Eight particles with a power-law potential: the lowest level of each permutation symmetry

Eight particles of equal mass move in the three-dimensional continuum at zero total momentum, with H = Σpᵢ²/2m + Σv(rᵢⱼ) over 28 pairs and v(r) = √r. Units are ħ = m = 1. Functions of their positions are sorted by Young diagrams, from the symmetric [8] to the antisymmetric [1,1,1,1,1,1,1,1]. Bound the bottom E of the spectrum for each diagram with at most four rows. Which orderings follow?

Bounds and ranges are rounded outwards (lower ends down, upper ends up). Gaps come from the printed numbers.

Pairs. At zero total momentum H is the sum over pairs of ap² + v with a = 2/8 (Hall–Post), so an even pair is above that operator's lowest even level, and an odd pair above its lowest odd one. These are at least 1.389 and 1.743. On average, even pairs outnumber odd ones by the diagram's content, Σ(column − row).
Stars. H is also half the sum, over each choice of a central particle, of the others moving independently around it in ap² + v with a = 1/7 (Lévy-Leblond). They must fill its levels as if each column of the diagram were one kind of fermion. Let Fₙ be the sum of the lowest n states; labels such as 1p count the levels within a partial wave. A column of length n then contributes [(8 − n)Fₙ + nFₙ₋₁]/2. The lowest states are at or above 1.242 (1s) and 1.558 (1p ×3).
diagram | content | even, odd pairs | pairs: E ≥
[8] | 28 | 28, 0 | 38.89
[7,1] | 20 | 24, 4 | 40.30
[6,2] | 14 | 21, 7 | 41.37
[6,1,1] | 12 | 20, 8 | 41.72
[5,3] | 10 | 19, 9 | 42.07
[5,2,1] | 7 | 17.5, 10.5 | 42.60
[5,1,1,1] | 4 | 16, 12 | 43.14
[4,4] | 8 | 18, 10 | 42.43
[4,3,1] | 4 | 16, 12 | 43.14
[4,2,2] | 2 | 15, 13 | 43.49
[4,2,1,1] | 0 | 14, 14 | 43.84
[3,3,2] | 0 | 14, 14 | 43.84
[3,3,1,1] | −2 | 13, 15 | 44.20
[3,2,2,1] | −4 | 12, 16 | 44.55
[2,2,2,2] | −8 | 10, 18 | 45.26
Stars beat pairs for none of these; for [2,2,2,2] they give 4 F₄ + 4 F₃ ≥ 41.09.

Upper bounds come from one determinant for each column, a product that has exactly that symmetry because the columns fill nested sets of oscillator orbitals, the lowest being exp(−r²/2s), filled in the order x, y, z, xx, xy, xz, yy, …. With Q quanta, their internal kinetic energy is (Q + 10.5)/2s, and their potential energy is a sum of Talmi integrals Iₖ, the means of v in the densities r²ᵏ exp(−r²/2s). As v is concave in r², any tangent α + λr² lies above it, and that solvable problem bounds E from the same side (envelope theory). The gap to the best lower bound is relative to the trial state's kinetic energy.
diagram | Q | ⟨V⟩ | s | E ≤ | envelope: E ≤ | gap
[8] | 0 | 28I₀ | 0.672 | 39.08 | 41.17 | 2.4%
[7,1] | 1 | 24I₀ + 4I₁ | 0.709 | 40.56 | 42.69 | 3.2%
[6,2] | 2 | (83/4)I₀ + (13/2)I₁ + (3/4)I₂ | 0.745 | 41.96 | 44.14 | 7.0%
[6,1,1] | 2 | 20I₀ + 8I₁ | 0.744 | 42.00 | 44.14 | 3.3%
[5,3] | 3 | (73/4)I₀ + (15/2)I₁ + (9/4)I₂ | 0.78 | 43.30 | 45.52 | 14%
[5,2,1] | 3 | 17I₀ + 10I₁ + I₂ | 0.778 | 43.37 | 45.52 | 8.9%
[5,1,1,1] | 3 | 16I₀ + 12I₁ | 0.777 | 43.43 | 45.52 | 3.3%
[4,4] | 4 | (33/2)I₀ + 7I₁ + (9/2)I₂ | 0.813 | 44.57 | 46.84 | 24%
[4,3,1] | 4 | (59/4)I₀ + (21/2)I₁ + (11/4)I₂ | 0.812 | 44.67 | 46.84 | 17%
[4,2,2] | 4 | 14I₀ + 12I₁ + 2I₂ | 0.811 | 44.72 | 46.84 | 14%
[4,2,1,1] | 4 | (53/4)I₀ + (27/2)I₁ + (5/4)I₂ | 0.81 | 44.76 | 46.84 | 10%
[3,3,2] | 5 | 12I₀ + 12I₁ + 4I₂ | 0.843 | 45.99 | 48.11 | 23%
[3,3,1,1] | 5 | (45/4)I₀ + (27/2)I₁ + (13/4)I₂ | 0.842 | 46.03 | 48.11 | 20%
[3,2,2,1] | 5 | (21/2)I₀ + 15I₁ + (5/2)I₂ | 0.841 | 46.08 | 48.11 | 17%
[2,2,2,2] | 6 | (31/4)I₀ + (33/2)I₁ + (15/4)I₂ | 0.871 | 47.38 | 49.33 | 22%

What follows. The bounds order 71 of the 105 pairs of diagrams, through chains of these steps: [8] is below [7,1]; [7,1] is below [6,2] and [6,1,1]; [6,2] and [6,1,1] are below [5,3], [5,2,1], [5,1,1,1], [4,4] and [4,3,1]; [5,3], [5,2,1] and [5,1,1,1] are below [4,2,2], [4,2,1,1], [3,3,2], [3,3,1,1] and [3,2,2,1]; [4,4], [4,3,1], [4,2,2] and [4,2,1,1] are below [2,2,2,2]. Among them are [6,1,1] < [5,3], [6,1,1] < [4,4] and [5,1,1,1] < [4,2,2], where neither diagram comes from the other by moving boxes downwards. The step from [8] to [7,1] costs between 1.22 and 1.67.